Weighted cluster bounds for the Kondo lattice model on the two-leg ladder at n = 1

Spin-½ electrons move on an infinite one-dimensional lattice with sites A and B in each cell. Each site i also has a localized spin ½, labelled i′. Each cell's bonds, with the far end's cell offset in brackets, are of two types:
  α (legs): A–A(1), B–B(1)
  β (rungs): A–B
Each site has three bonds.

  H = −Σ_bonds t T_ij + Σ_sites J_K S_i·S_i′,

with T_ij = Σ_σ (c†_iσ c_jσ + h.c.) and S_i the spin at i. Here t = 1 and J_K = 6. There is n = 1 electron per site, and e is the ground-state energy per site. How well do clusters of 2 to 5 sites, and stars, bound e from below?

Bounds are rounded outwards (lower ones down, upper ones up), and levels are rounded down unless marked “about”. Gaps and percentages come from the printed numbers.

Single bonds. Sharing each site's terms equally among its bonds writes H as a sum of two-site operators h.
  α, 2 per cell: h = −T_12 + 2(S_1·S_1′ + S_2·S_2′). With N = 0 to 4 electrons the lowest levels are 0, −0.5 − √3 ≥ −2.2321, −0.5 − 0.5√33 ≥ −3.3723, −0.5 − √3 ≥ −2.2321 and 0.
  β, 1 per cell: the same h as α.
The minima add, so e ≥ [2 × (−3.3723) − 3.3723]/2 ≥ −5.0585.

Stars. Give each site its own terms and half of each of its bonds. Its neighbours then enter through a single orbital 2, with hopping ½√(Σt²).
  Σt² = 3 × 1², so h = −√0.75 T_12 + 6 S_1·S_1′, with lowest levels 0, −2.25 − 0.25√93 ≥ −4.6610, −4.6741, −2.25 − 0.25√93 ≥ −4.6610 and 0 for N = 0 to 4.
So e ≥ 2 × (−4.6741)/2 = −4.6741.

Upper bounds come from trial states. Uncorrelated sites, filled at random so as to minimize just the on-site terms, have energy −4.5. A Fermi sea among frozen local spins (hardly any net spin) gives e ≤ −2.19450. Matrix-product states of bond dimension 16, 40 and 100 give e ≤ −4.66325, −4.66735 and −4.66744. A gap is the distance from a lower bound to −4.66744, relative to the energy −4.5 + 4.66744 = 0.16744 gained over the uncorrelated sites.

Anderson's clusters. Averaging a ground state over the lattice's symmetries keeps its energy and gives equivalent terms equal means. All sites are equivalent. So if a cluster operator h has the same total coefficient, for each type of term, as one cell of H, then 2e = ⟨h⟩, which is at least the lowest level λ of h over all sectors of particle number and Sᶻ. Particle–hole symmetry makes a chemical potential unnecessary. A cluster's means refer to the lowest state of h, or to a mixture if there are several. The table gives the lower bound on e when each total is shared equally, and when the shares are optimized. Sites are named by position, so B1 is site B of cell 1.
row | sites | shape | bonds | largest sector | equal weights | optimized | gap | seconds
(a) | A0 B0 A1 | path | 1α 1β | 56 | −4.95423 | −4.79427 | 76% | <0.1
(b) | A0 B0 A1 B1 | 4-ring | 2α 2β | 346 | −4.78797 | −4.78797 | 72% | <0.1
(c) | A0 A1 B1 A2 | star | 2α 1β | 346 | −4.84610 | −4.67158 | 2.5% | 0.2
(d) | A0 B0 A1 B1 A2 | 4-ring, one dangling site | 3α 2β | 2252 | −4.75992 | −4.67105 | 2.2% | 4
Optimized, (c) with 4 sites beats every equal-weight row. At equal size, optimized (c) beats (b) despite having fewer bonds.

Number the sites as listed, from 1. Row (a) has bonds α 13, β 12. Its optimized weights round to
  h = −2 T_13 − T_12 + 11.78 S_1·S_1′ + 0.22 S_3·S_3′.
With 0, 1, 2, … electrons the lowest levels are about 0.00, −9.37, −9.586, −9.589, −9.586, −9.37, 0.00. The proved minimum gives e ≥ −9.58853/2 ≥ −4.79427.

Row (c) has bonds α 12 24, β 23. In its certificate, h is the sum over rows of the coefficient times the average of the operators.
operators | equal share | mean at equal shares (uncertified) | optimized coefficient, rounded
S_i·S_i′, total 12:
  S_1·S_1′, S_4·S_4′ | 1/2 | −0.71 | 0.06
  S_2·S_2′ | 1/4 | −0.63 | 11.91
  S_3·S_3′ | 1/4 | −0.71 | 0.03
The terms that leave no choice add −2(T_12 + T_24)/2 − T_23.
The levels are about 0.00, −9.26, −9.300, −9.321, −9.343, −9.321, −9.300, −9.26, 0.00. The proved minimum gives e ≥ −9.34316/2 = −4.67158. Equal weights let ⟨S_2·S_2′⟩ exceed ⟨S_3·S_3′⟩ by 0.08, and the optimum brings both to about −0.72.

Reweighting (c) gains 0.17452, or 98% of its gap at equal weights.

The gap 0.00414 of (c) splits among the terms of H by the difference of their uncertified means:
term | coefficient per site | mean in the bound | in the best trial state | part of the gap
T_ij on α bonds | −1 | 0.2363 | 0.2245 | 0.0118
T_ij on β bonds | −0.5 | 0.2363 | 0.2229 | 0.0067
S_i·S_i′ | 6 | −0.7195 | −0.7219 | −0.0144

Result: −4.67105 ≤ e ≤ −4.66744, a gap of 2.2%. The lower bound comes from row (d), by a separate certificate that is not shown.